The order of the low levels of two electrons on charges 1/2, 3/2, 3/2, 3/2 and 3/2 (centred square, R = 1.5 bohr)

Two electrons move in the continuum around fixed point charges: X(2), X(3), X(4) and X(5) go round a square, at a distance R from X(1) at its centre, where R = 1.5. In atomic units Ĥ = h₁ + h₂ + 1/r₁₂, with h = −∇²/2 − (1/2)/r_X(1) − (3/2)/r_X(2) − (3/2)/r_X(3) − (3/2)/r_X(4) − (3/2)/r_X(5). Energies omit the Coulomb energy among the centres, 4·(3/4)/1.5 + 4·(9/4)/2.121 + 2·(9/4)/3 ≈ 7.743. The point group is D4h, with X(1) at (0, 0, 0) and X(2) at (1.50, 0, 0) and the others placed by symmetry. Levels are numbered 1¹A₁g, 2¹A₁g, … in each sector. How much of their order can be proved?

Bounds are rounded outwards (lower ones down, upper ones up). Gaps come from the printed numbers.

The states of h below −1.05 are counted by the eigenvalues above 1 of its Birman–Schwinger kernel. Expanding that in 1425 Sturmians, with a bound on the rest, shows that eigenvalue number 27 is at most 0.969, so there are only 26: 5×a₁g + 4×eu + 2×b₁g + 3×a₂u + 2×b₂g + 2×eg + b₂u + b₁u. Gaussian orbitals |i⟩ approximate those, and 2×eu + 2×a₁g + b₂g + eg more allow for correlation. Bounds on their residuals prove h ≥ Σ eᵢ|i⟩⟨i| − 1.05(1 − P), where P projects on all 35. These are the main ones used below, with their radius about the centre of charge, their mean inverse distance from each kind of centre (which shows where they sit) and their e:

orbital | √⟨r²⟩ | ⟨1/r_X(1)⟩ | ⟨1/r_X(2)⟩ | e
1a₁g | 1.36 | 1.01 | 0.72 | −3.901
1eu | 1.67 | 0.70 | 0.75 | −3.302
1b₁g | 1.83 | 0.61 | 0.79 | −2.840
1a₂u | 1.85 | 0.66 | 0.51 | −2.395
2a₁g | 2.0 | 0.94 | 0.59 | −2.272
1b₂g | 2.2 | 0.52 | 0.51 | −2.012
1eg | 2.4 | 0.49 | 0.45 | −1.802
3a₁g | 2.6 | 0.47 | 0.43 | −1.784

Without repulsion a configuration has its bare energy, the sum of its e. A state with an electron outside P is only known to lie above −3.901 − 1.05 = −4.951, a ceiling on every bound from these orbitals. Bazley's projection restores part of the repulsion: by Cauchy–Schwarz, 1/r₁₂ is at least the operator that is (Q r₁₂ Q)⁻¹ on a set Q of configurations and 0 elsewhere, so that replacement lowers every level. Here Q holds all 1225 products, and the true Ĥ in the same space gives upper bounds (26 s). Each gap is relative to the level's distance below the one-electron ion at −3.900.

level | leading configuration (uncertified) | its bare energy | lower | upper | gap
1¹A₁g | (1a₁g)² 95% | −3.901 − 3.901 = −7.802 | −7.171 | −7.151 | 0.62%
1³Eu | 1a₁g 1eu 99% | −3.901 − 3.302 = −7.203 | −6.748 | −6.742 | 0.21%
1¹Eu | 1a₁g 1eu 93% | −3.901 − 3.302 = −7.203 | −6.518 | −6.484 | 1.3%
1¹B₁g | 1a₁g 1b₁g 61% | −3.901 − 2.840 = −6.741 | −6.315 | −6.306 | 0.37%
1³B₁g | 1a₁g 1b₁g 99% | −3.901 − 2.840 = −6.741 | −6.255 | −6.236 | 0.81%
1³A₂g | (1eu)² 99% | −3.302 − 3.302 = −6.604 | −6.128 | −6.120 | 0.36%
1¹B₂g | (1eu)² 96% | −3.302 − 3.302 = −6.604 | −6.124 | −6.114 | 0.45%
2¹A₁g | (1eu)² 86% | −3.302 − 3.302 = −6.604 | −5.992 | −5.953 | 1.9%
1³A₂u | 1a₁g 1a₂u 98% | −3.901 − 2.395 = −6.296 | −5.830 | −5.815 | 0.78%
2¹B₁g | (1eu)² 57% | −3.302 − 3.302 = −6.604 | −5.823 | −5.731 | 5.0%
1¹A₂u | 1a₁g 1a₂u 95% | −3.901 − 2.395 = −6.296 | −5.753 | −5.719 | 1.9%
2³Eu | 1eu 1b₁g 98% | −3.302 − 2.840 = −6.142 | −5.738 | −5.727 | 0.60%
1³A₁g | 1a₁g 2a₁g 97% | −3.901 − 2.272 = −6.173 | −5.698 | −5.682 | 0.90%
3¹A₁g | 1a₁g 2a₁g 86% | −3.901 − 2.272 = −6.173 | −5.579 | −5.537 | 2.6%
2¹Eu | 1eu 1b₁g 78% | −3.302 − 2.840 = −6.142 | −5.492 | −5.433 | 3.8%
1³B₂g | 1a₁g 1b₂g 97% | −3.901 − 2.012 = −5.913 | −5.477 | −5.466 | 0.70%
2¹B₂g | 1a₁g 1b₂g 92% | −3.901 − 2.012 = −5.913 | −5.432 | −5.405 | 1.8%
1¹Eg | 1a₁g 1eg 61% | −3.901 − 1.802 = −5.703 | −5.339 | −5.330 | 0.63%
1³Eg | 1a₁g 1eg 75% | −3.901 − 1.802 = −5.703 | −5.311 | −5.298 | 0.93%
2³A₁g | 1a₁g 3a₁g 97% | −3.901 − 1.784 = −5.685 | −5.298 | −5.283 | 1.1%
4¹A₁g | 1a₁g 3a₁g 89% | −3.901 − 1.784 = −5.685 | −5.290 | −5.273 | 1.2%
2³Eg | 1eu 1a₂u 75% | −3.302 − 2.395 = −5.697 | −5.223 | −5.207 | 1.2%

The same calculation puts every other level at −5.194 or above, so exactly 9·1 + 3·2 + 6·3 + 4·6 = 57 states lie lower, counting each level's spin and spatial degeneracy. The proved order is 1¹A₁g < 1³Eu < 1¹Eu < 1¹B₁g < 1³B₁g < {1³A₂g, 1¹B₂g} < 2¹A₁g < {1³A₂u, 2¹B₁g, 1¹A₂u, 2³Eu} < 1³A₁g < 3¹A₁g < {2¹Eu, 1³B₂g} < 2¹B₂g < 1¹Eg < {1³Eg, 2³A₁g, 4¹A₁g} < 2³Eg, with chains of overlapping enclosures in braces. Within braces, 1³A₂u lies below 1¹A₂u and 2³Eu; 1³Eg lies below 4¹A₁g. Repulsion puts 2³Eu below 3¹A₁g, although 1eu 1b₁g starts 0.031 above 1a₁g 2a₁g.

Separate Temple–Lehmann bounds with correlated Gaussians narrow 1¹A₁g to [−7.1544284, −7.1543975], 1³Eu to [−6.7432299, −6.7432147], 1¹Eu to [−6.4893663, −6.4893374], 1¹B₁g to [−6.307982, −6.307962] and 2¹B₁g to [−5.749174, −5.749128]. That sharpens the order to 1¹A₁g < 1³Eu < 1¹Eu < 1¹B₁g < 1³B₁g < {1³A₂g, 1¹B₂g} < 2¹A₁g < 1³A₂u < {1¹A₂u, 2¹B₁g, 2³Eu} < 1³A₁g < 3¹A₁g < {2¹Eu, 1³B₂g} < 2¹B₂g < 1¹Eg < {1³Eg, 2³A₁g, 4¹A₁g} < 2³Eg. Within braces, 2¹B₁g lies below 2³Eu; 1³Eg lies below 4¹A₁g.

Where one configuration makes up at least half of both a triplet and a singlet of the same symmetry, the best of these enclosures test Hund's rule. The means are those of the pure configuration in each spin:

configuration | levels | ⟨r₁₂⟩ | ⟨1/r₁₂⟩ | singlet − triplet | lower level
1a₁g 1eu | 1³Eu, 1¹Eu | 2.37, 1.61 | 0.475, 0.814 | [0.2538484, 0.2538925] | triplet
1a₁g 1b₁g | 1³B₁g, 1¹B₁g | 2.17, 2.05 | 0.516, 0.699 | [−0.071982, −0.052962] | singlet
1a₁g 1a₂u | 1³A₂u, 1¹A₂u | 2.30, 2.00 | 0.500, 0.633 | [0.062, 0.111] | triplet
1eu 1b₁g | 2³Eu, 2¹Eu | 2.68, 1.86 | 0.421, 0.788 | [0.235, 0.305] | triplet
1a₁g 2a₁g | 1³A₁g, 3¹A₁g | 2.25, 2.11 | 0.514, 0.708 | [0.103, 0.161] | triplet
1a₁g 1b₂g | 1³B₂g, 2¹B₂g | 2.47, 2.41 | 0.471, 0.543 | [0.034, 0.072] | triplet
1a₁g 1eg | 1³Eg, 1¹Eg | 2.60, 2.57 | 0.446, 0.486 | [−0.041, −0.019] | singlet
1a₁g 3a₁g | 2³A₁g, 4¹A₁g | 2.75, 2.73 | 0.416, 0.451 | [−0.007, 0.025] | undecided